E⊗e Jahn–Teller model with spin–orbit splitting and split frequencies: bounds on ⟨a†a⟩

A doublet (σz = ±1, σ₊ = σ₋† = |↑⟩⟨↓|) couples to the two circular components a and b of an untruncated vibration. In units of a's quantum,
H = a†a + 1.25b†b + 2.5σz + 0.2(aσ₊ + a†σ₋) + 0.2(b†σ₊ + bσ₋).
Enclose ⟨a†a⟩ in the lowest of the states that H connects to |0,0,↓⟩ (no quanta in a, none in b).

Bounds are rounded outwards (lower ones down, upper ones up), and pivots are rounded down. Widths come from the printed numbers.

aσ₊ annihilates |0,0,↓⟩, and b†σ₊ and a†σ₋ alternately generate |0,0,↓⟩, |0,1,↑⟩, |1,1,↓⟩, |1,2,↑⟩, |2,2,↓⟩, …. In this chain d(n) = ⟨n|H|n⟩ and β(n) = ⟨n−1|H|n⟩², counting sites from 0.
|j,j,↓⟩: d(2j) = j + 1.25j − 2.5 = 2.25j − 2.5, β(2j) = 0.04j.
|j,j+1,↑⟩: d(2j+1) = j + 1.25(j+1) + 2.5 = 2.25j + 3.75, β(2j+1) = 0.04(j+1).
Thus d = −2.5, 3.75, −0.25, 6, 2, 8.25, 4.25, 10.5, … and β = 0, 0.04, 0.04, 0.08, 0.08, 0.12, 0.12, 0.16, ….

The lowest state is a trial state for H + εa†a, whose lowest level therefore obeys E(ε) ≤ E(0) + ε⟨a†a⟩. So E(0) is needed from above, and E(±ε) from below. The state ψ = (100, −3) has Σψ² = 10009 and Σdψ² = −25000 + 33.75 = −24966.25, and the links subtract 2(300√0.04) ≥ 120, so ⟨H⟩ ≤ (−24966.25 − 120)/10009 ≤ −2.5063. Its own value of a†a, (0)/10009 ≈ 0, is no bound.

For ε = 0.05, d(2j) = 2.3j − 2.5 and d(2j+1) = 2.3j + 3.75. For any weight q > 0, a link can lower the energy by at most qψ(n)² + (β/q)ψ(n−1)², by a completed square. So H ≥ diag R, with R(n) = d(n) − q(n) − β(n+1)/q(n+1) and q(0) = 0. The weights q(2j) = 2j and q(2j+1) = 2(j+1) give
R(2j) = 2.3j − 2.5 − 2j − 0.02 = 0.3j − 2.52,
R(2j+1) = 2.3j + 3.75 − 2(j+1) − 0.02 = 0.3j + 1.73.
Beyond site 3, R(n) ≥ R(4) = −1.92 ≥ x = −2.5066, so there the pivots of H − x, eliminated inwards by p(n) = d(n) − x − β(n+1)/p(n+1), are at least q(n). From q(4) = 4, rounding down:
p(3): 8.5566 − 0.08/4 → 8.5366
p(2): 2.3066 − 0.08/8.5366 → 2.2972
p(1): 6.2566 − 0.04/2.2972 → 6.2391
p(0): 0.0066 − 0.04/6.2391 → 0.0001
All are positive, so E(0.05) ≥ −2.5066.

For ε = −0.05, d(2j) = 2.2j − 2.5 and d(2j+1) = 2.2j + 3.75. The same q gives R(2j) = 0.2j − 2.52 and R(2j+1) = 0.2j + 1.73. Beyond site 3, R(n) ≥ R(4) = −2.12 ≥ x = −2.5066, and from q(4) = 4:
p(3): 8.4566 − 0.08/4 → 8.4366
p(2): 2.2066 − 0.08/8.4366 → 2.1971
p(1): 6.2566 − 0.04/2.1971 → 6.2383
p(0): 0.0066 − 0.04/6.2383 → 0.0001
So E(−0.05) ≥ −2.5066.

Hence ⟨a†a⟩ ≥ (−2.5066 + 2.5063)/0.05 = −0.006 (which is trivial) and ⟨a†a⟩ ≤ (−2.5063 + 2.5066)/0.05 = 0.006. With more digits in the energies, and ⟨a†a⟩ ≈ 8.14e-6 as the scale:
last site kept | ε | lower | upper | width/⟨a†a⟩
1 | ±0.1 | −0.00021 | 0.00021 | 52
1 | ±0.01 | −0.0021 | 0.0021 | 516
1 | ±0.001 | −0.021 | 0.021 | 5160
3 | ±0.1 | 0.00000779 | 0.00000853 | 0.091
3 | ±0.01 | 0.00000808 | 0.00000820 | 0.015
3 | ±0.001 | 0.00000790 | 0.00000840 | 0.061
5 | ±0.1 | 0.00000779 | 0.00000853 | 0.091
5 | ±0.01 | 0.00000809 | 0.00000819 | 0.012
5 | ±0.001 | 0.00000800 | 0.00000830 | 0.037

The curvature −E″(0) ≈ 7.3e-6 adds about 7.3e-6|ε| to the width at small ε, while errors in the energies are divided by |ε|. From the row with last site 5 and ε = ±0.01, 0.00000809 ≤ ⟨a†a⟩ ≤ 0.00000819.